Moment hierarchy for the spin-1/2 Heisenberg model on the J₁–J₂ body-centred cubic lattice, J = (1, 0.2)

Spins 1/2 sit on the infinite J₁–J₂ body-centred cubic lattice. Its 3D cell has one site (A), and A(1,0,0) is A shifted by (1,0,0) cells. Each cell's seven bonds form two symmetry classes:
class 1, J₁ = 1: A–A(1,0,0), A–A(0,1,0), A–A(0,0,1), A–A(1,1,1) (first neighbours, making a connected net)
class 2, J₂ = 0.2: A–A(1,1,0), A–A(1,0,1), A–A(0,1,1) (second neighbours, making separate nets)
H = Σ J Sᵢ·Sⱼ counts each bond once, with ħ = 1. Bound the ground-state energy per site, e.

Bounds and proved ranges are rounded outwards (lower ends down, upper ends up), and a tiny safety margin can shift even round values. Gaps and percentages come from the printed numbers.

Let c₁, c₂ be the means of ⟨S·S⟩ over each class. Then e = 4c₁ + 0.6 c₂. Squares give a first bound. Their four-spin terms cancel by S×S = iS, and an unbonded pair is given its extreme S·S.
Let S be A's spin, and L₁ the sum over A(1,0,0), A(−1,0,0), A(0,1,0), A(0,−1,0), A(0,0,1), A(0,0,−1), A(1,1,1), A(−1,−1,−1) and L₂ the sum over A(1,1,0), A(−1,−1,0), A(1,0,1), A(−1,0,−1), A(0,1,1), A(0,−1,−1). For U = −5S − 0.5 L₁ + iS×L₁ and V = 2.5 + S·L₁,
  0 ≤ U†·U + V² = 25 + 18S·L₁ + L₁².
On average S·L₁ = 8c₁ and L₁² ≤ 14 + 24c₂, so 144c₁ + 24c₂ ≥ −39.
Multiplying by 1/36 gives e ≥ −1.08334 + R, with the remainder R = −0.06667 c₂ (rounded away from zero). Since c₂ ≤ 1/4, R ≥ −0.01667. So e ≥ −1.1001.

Any state bounds e from above. These repeat a unit along the given cell vectors, perhaps with commuting or disjoint gates on top, so that interval arithmetic can evaluate them on the infinite lattice.
optimized unit | repeated by | e ≤
two unentangled spins | (1,1,0) (1,0,1) (0,1,1) | −0.85 + 10⁻⁶
two spins with 14 commuting gates exp(−iθSᶻSᶻ), one a bond, in local axes | (1,1,0) (1,0,1) (0,1,1) | −0.9933
one 16-site cluster | (2,2,0) (2,0,2) (0,2,2) | −0.9268
one 16-site cluster joined by four 4-site gates | (2,2,0) (2,0,2) (0,2,2) | −0.9667

The matrix ⟨P†Q⟩ over any list of operators is positive semidefinite in every state. A ground state averaged over symmetries keeps its energy, so entries can be equated under translations and 48 point operations, and many vanish or coincide by spin symmetries and time reversal. Optimizing over the remaining entries, or moments, is a semidefinite program, whose dual certificate is verified in interval arithmetic. The list is centred on A, with 1 included, and reach is the sum of an operator's sites' distances from the centre, in bonds. For example, with A, A(1,0,0), A(1,1,0) as sites 0 to 2, the matrix's real part, summed over components, includes
P \ Q | S₀ | S₁ | S₂ | iS₀×S₁ | iS₀×S₂
S₀ | 3/4 | c₁ | c₂ | −c₁ | −c₂
S₁ | c₁ | 3/4 | c₁ | c₁ | 0
S₂ | c₂ | c₁ | 3/4 | 0 | c₂
iS₀×S₁ | −c₁ | c₁ | 0 | 3/8 − (1/2)c₁ | (1/2)c₁
iS₀×S₂ | −c₂ | 0 | c₂ | (1/2)c₁ | 3/8 − (1/2)c₂

rung | operators added (how many) | moments | e ≥ | relative gap to −0.9933 | uncertified c₁, c₂ | seconds
1 | Sᵢ to reach 1 (15) | 6 | −2.5501 | 157% | −0.75, 0.75 | <0.1
2 | Sᵢ to reach 2 (65) | 21 | −2.5501 | 157% | −0.75, 0.75 | <0.1
3 | Sᵢ·Sⱼ on bonds to reach 3 (160) | 123 | −1.2059 | 21% | −0.33, 0.17 | 0.2
4 | Sᵢ×Sⱼ on bonds to reach 2 (50) | 160 | −1.0784 | 8.6% | −0.30, 0.23 | 0.3
5 | rank-2 SᵢSⱼ on bonds to reach 3 (160) | 313 | −1.0784 | 8.6% | −0.30, 0.23 | 0.6
6 | products of spins two steps apart to reach 2 (315) | 842 | −1.0508 | 5.8% | −0.30, 0.22 | 2
7 | Sᵢ to reach 3 (175); Sᵢ·Sⱼ on bonds to reach 4 (304); Sᵢ×Sⱼ on bonds to reach 3 (160); rank-2 SᵢSⱼ on bonds to reach 4 (304) | 1567 | −1.0354 | 4.2% | −0.29, 0.22 | 11
Rank 2 is the symmetric traceless part of the tensor product, and pairs two steps apart get all three products. The levels of an eight-arm star require 8c₁ ≥ −2.5, but rungs 1, 2 and 3 have −6.00, −6.00 and −2.64. Rung 4 has −2.40.

Starting from rung 6's −1.0508, each group of operators is either dropped or extended by one shell, and the extensions' gains were used to choose rung 7:
operators | e ≥ if dropped | next reach (how many) | moments | e ≥ if extended
Sᵢ | −1.0508 | 3 (175) | 870 | −1.0391
Sᵢ·Sⱼ on bonds | −1.0508 | 4 (304) | 1079 | −1.0508
Sᵢ×Sⱼ on bonds | −1.0508 | 3 (160) | 842 | −1.0443
rank-2 SᵢSⱼ on bonds | −1.0508 | 4 (304) | 1539 | −1.0508
products of spins two steps apart | −1.0784 | not run | – | –
Dropping products of spins two steps apart costs most, 0.0276 or 48% of that rung's gap. Of the extensions that were run, that of Sᵢ gains most, 0.0117 or 20% of that rung's gap. Adding Sᵢ·Sⱼ on bonds gained 1.3442 at first, but none of that is lost by dropping them now.

Rung 7 raises the −1.1001 worked out above to −1.0354, with a separate certificate that isn't printed. So −1.0354 ≤ e ≤ −0.9933, which is 0.1433 to 0.1854 below the unentangled state's −0.85. Minimizing and maximizing a mean under rung 6 and e ≤ −0.9933 bounds it too.
symmetry-averaged mean | rung 7, uncertified | best trial state | proved range
c₁ | −0.292 | −0.283 | −0.297 to −0.272
c₂ | 0.222 | 0.231 | 0.158 to 0.247
S·S on A–A(1,−1,0) (2 steps) | 0.210 | not run | 0.142 to 0.246
S·S on A–A(2,1,0) (2 steps) | −0.201 | not run | −0.253 to −0.103
S·S on A–A(2,−1,0) (3 steps) | −0.205 | not run | −0.288 to −0.052
S·S on A–A(2,1,−1) (3 steps) | 0.199 | not run | ≥ 0.022

At other values of the spin S, rung 6 and a state with commuting gates, its repeating unit and angles chosen afresh for each row, give these bounds, beside the rung's uncertified means, all divided by S²:
S | e/S² ≥ | e/S² ≤ | relative gap | c₁ | c₂ | S·S on A–A(1,−1,0)
1 | −3.7785 | −3.6787 | 2.7% | −1.09 | 0.95 | 0.92
3/2 | −3.6467 | −3.5839 | 1.8% | −1.06 | 0.96 | 0.95
2 | −3.5828 | −3.5372 | 1.3% | −1.04 | 0.97 | 0.96
5/2 | −3.5452 | −3.5094 | 1.0% | −1.03 | 0.98 | 0.97
3 | −3.5204 | −3.4910 | 0.84% | −1.03 | 0.98 | 0.97